44 particles with the Coulomb repulsion 1/r in a periodic 2D cell

44 identical classical particles lie in a periodic cell of area 44, which is a 1 : 2 rectangle. They and their images interact by v(r) = 1/r, in a uniform neutralizing background. Enclose e₀, the least value of the energy per particle e.

Bounds, including those on the frustration, are rounded outwards (lower ones down, upper ones up) after allowing for numerical error, which can move even a round value. Gaps come from the printed bounds.

The edges are 4.69, 9.381, and the wave exp(2πik·x) with indices (n₁ n₂) has k² = q/88, where q = 4n₁² + n₂². Take Ewald's split v = s + w with s = erfc(√π r)/r, and let a hat denote the Fourier transform. Then e = b + ½ Σ s(r) + ½ Σ m ŵ(k). The first sum is over a particle's partners and images, averaged over particles, and the second over k ≠ 0, with m = |Σ exp(2πik·x)|²/1936. The constant is b = [−ŝ(0) − w(0)]/2 = −2. Both sums are nonnegative, so e₀ ≥ −2.0001.

A Bravais lattice fits if its reciprocal basis has integer indices with determinant ±44. The best found are:
basis | q | first three r (partners) | ½ Σ s | ½ Σ m ŵ | e, at most
(4 5) (4 −6) | 89, 100 | 1.006 (2), 1.066 (2), 1.173 (2) | 0.021531 | 0.021531 | −1.95693
(3 7) (5 −3) | 85, 109 | 0.983 (2), 1.113 (2), 1.148 (2) | 0.022234 | 0.022234 | −1.95553
(1 9) (5 1) | 85, 101 | 0.983 (2), 1.071 (2), 1.206 (2) | 0.022854 | 0.022854 | −1.95429
(4 4) (4 −7) | 80, 113 | 0.953 (2), 1.133 (2), 1.173 (2) | 0.024465 | 0.024465 | −1.95107
The best of 304 numerical descents is lower by 0.00056. A particle's nearest partners average 0.045 at 0.92, 0.091 at 0.94, 0.091 at 0.95–0.96, 4.59 at 0.99–1.10, 0.45 at 1.11–1.12 and 0.091 at 1.15, and its verified energy gives e₀ ≤ −1.95749.

Following Delsarte and Yudin, move a function g(x) = Σ g_k cos(2πk·x)/44 from the first sum to the second. Both stay nonnegative if g lies below s summed over images and g_k ≥ −ŵ(k), and the bound rises by [g₀ − g(0)]/2. Linear programs find g, and Taylor bounds on boxes prove the inequality. Gaps are relative to the 0.0425 between b and the upper bound. Unused waves have g_k = 0, so their ½ Σ m ŵ is dropped, which is listed for the best trial on the same scale. The relaxed (dual) optimum can give an unused wave an impossible m ≤ −0.002, and the first with k² < 5.5 is named.
q up to | waves | lower bound | gap | dropped | violated | seconds
29 | 46 | −1.9966 | 92% | 50% | m(2 4) = −0.83 | 0.2
53 | 88 | −1.9844 | 63% | 49% | m(3 5) = −0.58 | 0.3
97 | 146 | −1.9808 | 55% | 31% | m(1 11) = −0.11 | 0.3
197 | 306 | −1.96074 | 7.6% | under 0.1% | m(1 14) = −0.083 | 0.6
293 | 466 | −1.96031 | 6.6% | under 0.1% | m(5 14) = −0.039 | 1.9
441 | 694 | −1.96029 | 6.6% | under 0.1% | m(1 21) = −0.064 | 1.9
So −1.96029 ≤ e₀ ≤ −1.95749.

Some waves of the best certificate, with m averaged over those related by symmetry (uncertified; 0 means zero within the solvers' tolerance):
indices | number | q | k | ŵ | ŵ + g_k | m, relaxed | m, trial
(0 1) | 2 | 1 | 0.107 | 7.40 | 7.45 | 0 | 5×10⁻⁹
(0 2) | 2 | 4 | 0.213 | 2.78 | 2.82 | 0 | 7×10⁻⁹
(1 0) | 2 | 4 | 0.213 | 2.78 | 2.82 | 0 | 3×10⁻⁶
(2 5) | 4 | 41 | 0.683 | 0.128 | 0.108 | 0 | 0.00068
(2 8) | 4 | 80 | 0.953 | 0.0177 | 0.0040 | 0 | 0.0046
(4 4) | 4 | 80 | 0.953 | 0.0177 | 0.0035 | 0 | 0.013
(0 9) | 2 | 81 | 0.959 | 0.0169 | 0.0037 | 0 | 0.0079
(1 9) | 4 | 85 | 0.983 | 0.0140 | 0.0020 | 0 | 0.0091
(3 7) | 4 | 85 | 0.983 | 0.0140 | 0.0020 | 0 | 0.0083
(4 5) | 4 | 89 | 1.006 | 0.0116 | 0.00080 | 0 | 0.017
(2 9) | 4 | 97 | 1.050 | 0.00809 | 0 | 0.24 | 0.33
(0 10) | 2 | 100 | 1.066 | 0.00707 | 0 | 0.059 | 0.0079
(3 8) | 4 | 100 | 1.066 | 0.00707 | 0 | 0.34 | 0.44
(4 6) | 4 | 100 | 1.066 | 0.00707 | 0 | 0.21 | 0.0094
(5 0) | 2 | 100 | 1.066 | 0.00707 | 7.9×10⁻⁶ | 0 | 0.0016
(5 1) | 4 | 101 | 1.071 | 0.00676 | 0 | 0.20 | 0.38
(1 10) | 4 | 104 | 1.087 | 0.00592 | 0 | 0.15 | 0.0097
(5 2) | 4 | 104 | 1.087 | 0.00592 | 0 | 0.19 | 0.032
(5 3) | 4 | 109 | 1.113 | 0.00474 | 0 | 0.075 | 0.014
(4 7) | 4 | 113 | 1.133 | 0.00398 | 1.8×10⁻⁵ | 0 | 0.0024
(2 10) | 4 | 116 | 1.148 | 0.00349 | 0 | 0.086 | 0.071
Over all waves, and from unrounded values, the trial's ½ Σ (ŵ + g_k) m is 55% of the gap, with 5% from (2 5), and its pairs' s − g is the rest.

The infinite triangular crystal has e = −1.960516. This cell provably frustrates it, by between 0.00022 and 0.0031 per particle.